Temple and Lehmann bounds for the log-cosh potential in the s wave

In the continuum in three dimensions, H = −∇² + V(r) (ħ = 1, mass ½), with V(r) = 0.5 ln(cosh(r)). Bound the lowest level E with ℓ = 0, using N-term polynomials in r times r e^(−0.7r) or in r² times r e^(−0.15r²) as reduced radial functions. Errors are relative to the kinetic energy.

Bounds are rounded outwards (lower ones down, upper ones up). Errors and the gap come from the printed numbers.

Temple's bound, E ≥ ⟨H⟩ − σ²/(ρ − ⟨H⟩) with σ² = ⟨H²⟩ − ⟨H⟩², follows from (H − E)(H − ρ) ≥ 0. It needs a ρ above ⟨H⟩ and no higher than the rest of this sector's spectrum. Interval arithmetic shows V ≥ 3.6311 − 0.000784/sinh²(0.2r) − 3.546996 sech²(0.2r). That Pöschl–Teller potential, a constant plus α²s(s − 1)/sinh²(αr) − α²b(b + 1) sech²(αr) with α = 0.2, s = 0.98 and b = 8.93, adds −α²(b − s − 2n)² to that constant for n nodes. It therefore has its second level at 3.6311 − (0.2·5.95)² ≈ 2.215, so take ρ = 2.215. For reference, node counting gives 1.15309617 < E < 1.15309618, with a kinetic energy near 0.474. The tables give the N-term Ritz upper bound, that state's variance and Temple bound, and Lehmann's lower bound. Brackets give errors from the middle of the node count's interval.

For u = r e^(−0.7r), Hu/u = 1.4/r − 0.49 + 0.5 ln(cosh(r)). ⟨1/r⟩ = 0.7 and ⟨ln(cosh(r))⟩ ≈ 1.51249, so ⟨H⟩ ≈ 1.246245. The square is 1.96/r² − 1.372/r + 0.2401 + 0.25 ln²(cosh(r)) + 1.4 ln(cosh(r))/r − 0.49 ln(cosh(r)), so ⟨H²⟩ ≈ 1.920800 − 0.960400 + 0.240100 + 0.918221 + 0.862062 − 0.741120 ≈ 2.239663 and σ² ≈ 0.68654. Temple subtracts 0.68654/0.96875 ≈ 0.7087.
With u normalized and ru added, the matrices of 1, H and H² are S ≈ [[1, 2.14286], [2.14286, 6.12245]], H ≈ [[1.24625, 2.69731], [2.69731, 9.84571]] and G ≈ [[2.23966, 3.02122], [3.02122, 19.5354]]. From the unrounded entries, Ritz's equation is λ² − 3.86505λ + 3.26321 ≈ 0. Lehmann's bound, the best Temple bound in the span, is the root below ρ of det(G − ρH − λ(H − ρS)), here λ² − 13.2892λ + 12.5750 ≈ 0.
N | Ritz | its σ² | its Temple bound | Lehmann
1 | 1.247 (20%) | 0.687 | 0.537 (130%) | 0.537 (130%)
2 | 1.246 (20%) | 0.735 | 0.487 (141%) | 1.025 (27%)
3 | 1.1802 (5.7%) | 0.105 | 1.078 (16%) | 1.139 (3.0%)
4 | 1.1565 (0.72%) | 0.0427 | 1.116 (7.8%) | 1.1436 (2.0%)
6 | 1.1548 (0.36%) | 0.0314 | 1.125 (5.9%) | 1.1513 (0.38%)
8 | 1.153150 (0.011%) | 0.000859 | 1.15234 (0.16%) | 1.15285 (0.052%)
At N = 8 (2.2 s), the Ritz state's innermost 1% of probability carries 59% of σ², and its outermost 1% carries 28%.

For u = r e^(−0.15r²), Hu/u = 0.9 − 0.09r² + 0.5 ln(cosh(r)). ⟨r²⟩ = 5 and ⟨ln(cosh(r))⟩ ≈ 1.4139955, so ⟨H⟩ ≈ 1.1569978. The square is 0.81 − 0.162r² + 0.0081r⁴ + 0.25 ln²(cosh(r)) + 0.9 ln(cosh(r)) − 0.09r² ln(cosh(r)), so ⟨H²⟩ ≈ 0.8100000 − 0.8100000 + 0.3375000 + 0.6674862 + 1.2725960 − 0.9305487 ≈ 1.3470335 and σ² ≈ 0.008390. Temple subtracts 0.008390/1.058 ≈ 0.007930.
Adding r²u gives S ≈ [[1, 5], [5, 41.6667]], H ≈ [[1.157, 5.91971], [5.91971, 68.0879]] and G ≈ [[1.34703, 7.21546], [7.21546, 124.752]]. From the unrounded entries, Ritz's equation is λ² − 3.425940λ + 2.624072 ≈ 0. Lehmann's is λ² − 3.919374λ + 3.184025 ≈ 0.
N | Ritz | its σ² | its Temple bound | Lehmann
1 | 1.1570 (0.82%) | 0.00839 | 1.1490 (0.86%) | 1.1490 (0.86%)
2 | 1.15602 (0.62%) | 0.00705 | 1.1493 (0.80%) | 1.1495 (0.76%)
3 | 1.153371 (0.058%) | 0.00113 | 1.15230 (0.17%) | 1.15253 (0.12%)
4 | 1.15320 (0.022%) | 0.000500 | 1.15272 (0.079%) | 1.15274 (0.075%)
6 | 1.1531055 (0.0020%) | 0.0000701 | 1.153039 (0.012%) | 1.153041 (0.012%)
8 | 1.1530976 (0.00030%) | 0.0000141 | 1.153084 (0.0026%) | 1.153084 (0.0026%)
At N = 8 (2.4 s), the Ritz state's innermost 1% of probability carries 14% of σ², and its outermost 1% carries 18%.

With ρ = 2.215, the tables give at best 1.153084 ≤ E ≤ 1.1530976, a gap of 0.0029%.